Driven Jaynes–Cummings model: fourth level of a sector

A doublet (σz = ±1, σ₊ = σ₋† = |↑⟩⟨↓|) couples to an untruncated oscillator a. In units of a's quantum,
H = a†a + 0.25σz + 0.2(aσ₊ + a†σ₋) + 1.5(σ₊ + σ₋).
Enclose the fourth-lowest eigenvalue E among the states that H connects to |0,↓⟩ (no quanta).

Bounds are rounded outwards (lower ones down, upper ones up). Gaps come from the printed numbers.

aσ₊ annihilates |0,↓⟩, and σ₊ and a†σ₋ alternately generate |0,↓⟩, |0,↑⟩, |1,↓⟩, |1,↑⟩, |2,↓⟩, …. In this chain d(n) = ⟨n|H|n⟩ and β(n) = ⟨n−1|H|n⟩², counting sites from 0.
|j,↓⟩: d(2j) = j − 0.25, β(2j) = 0.04j.
|j,↑⟩: d(2j+1) = j + 0.25, β(2j+1) = 2.25.
Thus d = −0.25, 0.25, 0.75, 1.25, 1.75, 2.25, 2.75, 3.25, … and β = 0, 2.25, 0.04, 2.25, 0.08, 2.25, 0.12, 2.25, ….

For any weight q > 0, a link can lower the energy by at most qψ(n)² + (β/q)ψ(n−1)², by a completed square. So H ≥ diag R, with R(n) = d(n) − q(n) − β(n+1)/q(n+1) and q(0) = 0. For the tail, q(2j) = 0.16j and q(2j+1) = 1.5 give
R(2j) = j − 0.25 − 0.16j − 1.5 = 0.84j − 1.75,
R(2j+1) = j + 0.25 − 1.5 − 0.25 = j − 1.5.
Beyond site 11, R(n) ≥ R(12) = 3.29 ≥ x = 1.441, so there the pivots of H − x, eliminated inwards by p(n) = d(n) − x − β(n+1)/p(n+1), are at least q(n). From q(12) = 0.96, rounding down:
p(11): 3.809 − 0.24/0.96 → 3.559
p(10): 3.309 − 2.25/3.559 → 2.676
p(9): 2.809 − 0.2/2.676 → 2.734
p(8): 2.309 − 2.25/2.734 → 1.486
p(7): 1.809 − 0.16/1.486 → 1.701
p(6): 1.309 − 2.25/1.701 → −0.014
p(5): 0.809 + 0.12/0.014 → 9.38
p(4): 0.309 − 2.25/9.38 → 0.069
p(3): −0.191 − 0.08/0.069 → −1.351
p(2): −0.691 + 2.25/1.351 → 0.974
p(1): −1.191 − 0.04/0.974 → −1.233
p(0): −1.691 + 2.25/1.233 → 0.133
With three negative pivots, Sylvester's law of inertia allows at most three levels below x, so E ≥ 1.441.

Cutting the chain after site 11 can only raise each level (Ritz). At x = 1.443, rounding up:
p(11): 3.807 → 3.807
p(10): 3.307 − 2.25/3.807 → 2.716
p(9): 2.807 − 0.2/2.716 → 2.734
p(8): 2.307 − 2.25/2.734 → 1.485
p(7): 1.807 − 0.16/1.485 → 1.7
p(6): 1.307 − 2.25/1.7 → −0.016
p(5): 0.807 + 0.12/0.016 → 8.307
p(4): 0.307 − 2.25/8.307 → 0.037
p(3): −0.193 − 0.08/0.037 → −2.355
p(2): −0.693 + 2.25/2.355 → 0.263
p(1): −1.193 − 0.04/0.263 → −1.345
p(0): −1.693 + 2.25/1.345 → −0.02
Four are negative, so E < 1.443.

Likewise, with more digits and enough sites to converge, for levels 1 to 5:
level | uncoupled | lower | upper
1 | −0.25 | −1.5322 | −1.5321
2 | 0.25 | −0.5404 | −0.5403
3 | 0.75 | 0.4512 | 0.4513
4 | 1.25 | 1.4423 | 1.4424
5 | 1.75 | 1.5183 | 1.5184
Levels 4 and 5 stay at least 0.0759 apart.

Levels 3 to 5 have the mean spacing D ≈ 0.534. Each row is a separate certificate, whose pivots keep more digits than the worked ones.
last site kept | lower (pivots) | upper (chain cut there) | gap/D | time
3 | −0.07 (tail) | 2.54 | 4.9 | 4 ms
4 | 0.50 (tail) | 1.72 | 2.3 | 2 ms
6 | 1.27 | 1.52 | 0.47 | 3 ms
8 | 1.407 | 1.459 | 0.097 | 4 ms
11 | 1.442308 | 1.442319 | 2.1e-5 | 3 ms
13 | 1.442316239 | 1.442316256 | 3.2e-8 | 3 ms
(tail): set by the least R further out.

The uncertified eigenvector's largest weights are 51.7% on |3,↓⟩, 40.2% on |3,↑⟩ and 3.4% on |2,↓⟩, with ⟨a†a⟩ ≈ 2.98 and ⟨σz⟩ ≈ −0.168.